Bounds on the lowest ²Σu⁺ and ⁴Σu⁺ levels of BHe₂⁶⁺ (line, R = 1.5 bohr)

Three electrons move in the continuum around fixed nuclei: He(1), B and He(2) lie on a line in that order, with spacing R, where R = 1.5. In atomic units Ĥ = h₁ + h₂ + h₃ + 1/r₁₂ + 1/r₁₃ + 1/r₂₃, with h = −∇²/2 − 2/r_He(1) − 5/r_B − 2/r_He(2). Energies omit the nuclear repulsion, 2·10/1.5 + 4/3 ≈ 14.667. The point group is D∞h, of whose rotations about the z axis only multiples of 45° are used to sort the states. In each of the sectors ²Σu⁺ (transforming like z) and ⁴Σu⁺, the levels are E₀ ≤ E₁ ≤ …, with each multiplet counted once. Enclose E₀.

Bounds are rounded outwards (lower ones and ρ down, upper ones up). Percentage gaps come from the printed numbers.

The simplest bound unites the centres. With the hydrogen-like g_A = −∇²/2 − 9/r_A, h = (2/9)g_He(1) + (5/9)g_B + (2/9)g_He(2), so dropping the repulsion and filling each g's shells gives at least −91.125 for doublets (1s² 2s) and −60.75 for quartets (1s 2s 2p). The states of h below −1.82 are counted by the eigenvalues above 1 of its Birman–Schwinger kernel. Expanding that in 1950 Sturmians, with a bound on the rest, shows that eigenvalue number 32 is at most 0.983, so there are only 31: 7×σg + 4×σu + 4×πu + 2×πg + 2×δg + δu + φu. Gaussian orbitals |i⟩ approximate those, and 3×σu + 2×πu + 4×σg + πg + δg more allow for correlation. Bounds on their residuals prove h ≥ Σ eᵢ|i⟩⟨i| − 1.82(1 − P), where P projects on all 46. These are the main ones used below, with their radius about the centre of charge, their mean inverse distance from each kind of centre (which shows where they sit) and their e:

orbital | √⟨r²⟩ | ⟨1/r_He(1)⟩ | ⟨1/r_B⟩ | e
1σg | 0.346 | 0.67 | 5.00 | −15.181
1σu | 1.24 | 1.04 | 1.05 | −6.552
2σg | 1.37 | 1.07 | 1.04 | −6.274
1πu | 1.01 | 0.62 | 1.32 | −5.555
3σg | 1.4 | 0.88 | 1.07 | −4.666
2σu | 1.5 | 1.04 | 1.06 | −4.424
1πg | 1.7 | 0.64 | 0.71 | −3.718
1δg | 1.7 | 0.50 | 0.70 | −3.258
4σg | 2.2 | 0.53 | 0.69 | −3.213
3σu | 2.3 | 0.60 | 0.52 | −2.922
4σu | 2.9 | 0.48 | 0.53 | −2.293

Without repulsion a configuration has its bare energy, the sum of its e. Bazley's projection restores part of the repulsion: by Cauchy–Schwarz, 1/r₁₂ is at least the operator that is (Q r₁₂ Q)⁻¹ on a set Q of orbital pairs and 0 elsewhere. One use of it is to split Ĥ into pairs, as half the sum of hᵢ + hⱼ + 2/rᵢⱼ. Each term is then above −20.000 (³Σu⁺) as a triplet and −25.088 (¹Σg⁺) as a singlet. That gives (3/4)(−20.000 − 25.088) ≥ −33.816 for doublets, which have on average 3/2 pairs of each kind, and (3/2)(−20.000) ≥ −30.000 for quartets, whose three pairs are all triplets. With the three projected repulsions kept together, a state with an electron outside P is only known to lie above the other two electrons' bound plus that electron's −1.82. That is a ceiling on the bounds, at −27.634 − 1.82 = −29.454 for doublets and −20.821 − 1.82 = −22.641 for quartets. With all pairs in Q, the sectors with the lowest bounds are:

sector | lowest configuration | bare | configurations | E₀ ≥
²Σu⁺ | (1σg)² 1σu | −15.181 − 15.181 − 6.552 = −36.914 | 1997 | −32.440
²Σg⁺ | (1σg)² 2σg | −15.181 − 15.181 − 6.274 = −36.636 | 2105 | −32.306
²Πu | (1σg)² 1πu | −15.181 − 15.181 − 5.555 = −35.917 | 2851 | −31.056
²Πg | (1σg)² 1πg | −15.181 − 15.181 − 3.718 = −34.080 | 2662 | −30.066
²Δg | (1σg)² 1δg | −15.181 − 15.181 − 3.258 = −33.620 | 2075 | −29.662
⁴Σu⁺ | 1σg 1σu 2σg | −15.181 − 6.552 − 6.274 = −28.007 | 885 | −25.843
⁴Πg | 1σg 1σu 1πu | −15.181 − 6.552 − 5.555 = −27.288 | 1289 | −24.607
⁴Πu | 1σg 2σg 1πu | −15.181 − 6.274 − 5.555 = −27.010 | 1333 | −24.478
⁴Σg⁺ | 1σg 1σu 2σu | −15.181 − 6.552 − 4.424 = −26.157 | 867 | −23.964
⁴Σg⁻ | 1σg (1πu)² | −15.181 − 5.555 − 5.555 = −26.291 | 625 | −23.334

The next bare energies in ²Σu⁺ are (1σg)² 2σu at −34.786, (1σg)² 3σu at −33.284 and (1σg)² 4σu at −32.655. The next bare energies in ⁴Σu⁺ are 1σg 1σu 3σg at −26.399, 1σg 2σg 2σu at −25.879 and 1σg 1σu 4σg at −24.946. With Q limited to pairs of the lowest orbitals (68 s in all), the ceiling and the first two levels' bounds are:

orbitals | ²Σu⁺ ceiling | E₀ ≥ | E₁ ≥ | ⁴Σu⁺ ceiling | E₀ ≥ | E₁ ≥
2 | −29.894 | −32.974 | −32.499 | −23.276 | −27.188 | −25.881
3 | −29.856 | −32.930 | −32.461 | −22.729 | −25.989 | −25.576
5 | −29.850 | −32.925 | −32.455 | −22.729 | −25.989 | −25.576
7 | −29.803 | −32.834 | −30.906 | −22.678 | −25.931 | −24.201
12 | −29.787 | −32.816 | −30.890 | −22.676 | −25.909 | −24.195
18 | −29.776 | −32.799 | −30.694 | −22.673 | −25.905 | −24.167
31 | −29.765 | −32.782 | −30.647 | −22.667 | −25.892 | −24.156
37 | −29.711 | −32.711 | −30.548 | −22.654 | −25.868 | −24.113
46 | −29.454 | −32.440 | −30.227 | −22.641 | −25.843 | −24.076

For a normalized ψ of K symmetrized correlated Gaussians, λ = ⟨Ĥ⟩ is an upper bound and r = (Ĥ − λ)ψ is the residual. If λ < ρ ≤ E₁, then (Ĥ − E₀)(Ĥ − ρ) ≥ 0, which gives Temple's E₀ ≥ λ − ‖r‖²/(ρ − λ). Even with half its kinetic energy, h is certified to stay above −32. So with T the electrons' kinetic energy and any s > 0, Ĥ + c ≥ (T + s)/2 for c = 96 + s/2. Dividing the product by Ĥ + c discounts the residual's short wavelengths, and gives the weighted bound E₀ ≥ λ − μ(ρ + c)/(ρ − λ) for a certified μ ≥ 2⟨r|(T + s)⁻¹|r⟩. Both norms are rounded up far enough to cover the rounding of λ.

²Σu⁺ has ρ = −30.23, s = 20 and c = 106:

K | λ | ‖r‖² | μ | Temple's bound | weighted bound | seconds
4 | −31.846 | 210 | 0.490 | −161.8 | −54.821 | 0.1
8 | −32.049 | 155 | 0.169 | −117.3 | −39.089 | 0.3
16 | −32.132 | 78.9 | 0.0573 | −73.7 | −34.415 | 0.8
32 | −32.156 | 44.6 | 0.0124 | −55.4 | −32.644 | 3.2
64 | −32.161 | 22.9 | 0.00263 | −44.1 | −32.265 | 12
128 | −32.1626 | 11.9 | 0.000491 | −38.33 | −32.1819 | 41
256 | −32.16277 | 6.19 | 8.09×10⁻⁵ | −35.37 | −32.16595 | 180

In the last row ρ − λ = 1.93277, so the weighted bound subtracts 8.09×10⁻⁵·75.77/1.93277 ≤ 0.00318.

⁴Σu⁺ has ρ = −24.076, s = 20 and c = 106:

K | λ | ‖r‖² | μ | Temple's bound | weighted bound | seconds
4 | −25.526 | 139 | 0.353 | −121.4 | −45.471 | 0.1
8 | −25.698 | 104 | 0.159 | −89.9 | −33.729 | 0.3
16 | −25.783 | 66.4 | 0.0543 | −64.7 | −28.390 | 0.8
32 | −25.808 | 30.3 | 0.0141 | −43.4 | −26.475 | 2.6
64 | −25.815 | 15.7 | 0.00323 | −34.85 | −25.968 | 9.2
128 | −25.8167 | 9.05 | 0.000563 | −31.02 | −25.8432 | 40
256 | −25.81698 | 5.26 | 0.000110 | −28.84 | −25.82216 | 190

In the last row ρ − λ = 1.74098, so the weighted bound subtracts 0.000110·81.924/1.74098 ≤ 0.00518.

Here are the lower bounds together. In brackets is each one's gap to the best upper bound, relative to the ionization energy (the ion's ground energy, from a separate trial function, less this level's upper bound: −27.367 + 32.162 = 4.795 for ²Σu⁺) and the mean electron repulsion (2.035 for ⁴Σu⁺).

method | ²Σu⁺ | ⁴Σu⁺
united centres | −91.125 (1230%) | −60.75 (1717%)
bare | −36.914 (99%) | −28.007 (108%)
pairs | −33.816 (34%) | −30.000 (206%)
Bazley, 46 orbitals | −32.440 (5.8%) | −25.843 (1.3%)
Temple | −35.37 (67%) | −28.84 (149%)
weighted | −32.16595 (0.066%) | −25.82216 (0.25%)
E₀ ∈ | [−32.16595, −32.16277] | [−25.82216, −25.81698]

⁴Σu⁺ − ²Σu⁺ is in [6.34061, 6.34897], and the first row whose bound on ⁴Σu⁺ proves that order is "bare". Adding at least 14.666 for the centres puts ²Σu⁺ above −17.500, at least 6.472 above separated ground-state B³⁺ + He⁺ + He²⁺ (at most −(5 − 5/16)² − 2 ≤ −23.972, by a screened 1s² trial function). Adding at least 14.666 for the centres puts ⁴Σu⁺ above −11.157, at least 5.343 above separated ground-state B⁴⁺ + He⁺ + He⁺ (−25/2 − 2 − 2 = −16.5). With only ²Σg⁺ ≥ −32.306 from Bazley's projection, this does not prove ²Σu⁺ to be the lowest doublet. The lowest quartet is ⁴Σu⁺, as the same methods give ⁴Πg ≥ −24.607, ⁴Πu ≥ −24.478, ⁴Σg⁺ ≥ −23.964 and at least −23.334 in every other sector. The last trial functions have these means, which are not bounds (Σ runs over the electrons or their pairs, and equivalent centres are averaged):

state | kinetic energy | r₁₂ | Σ1/rᵢⱼ | Σ1/r_He(1) | Σ1/r_B
²Σu⁺ | 24.285 | 1.13 | 4.378 | 2.507 | 10.159
⁴Σu⁺ | 17.725 | 1.80 | 2.035 | 2.963 | 6.745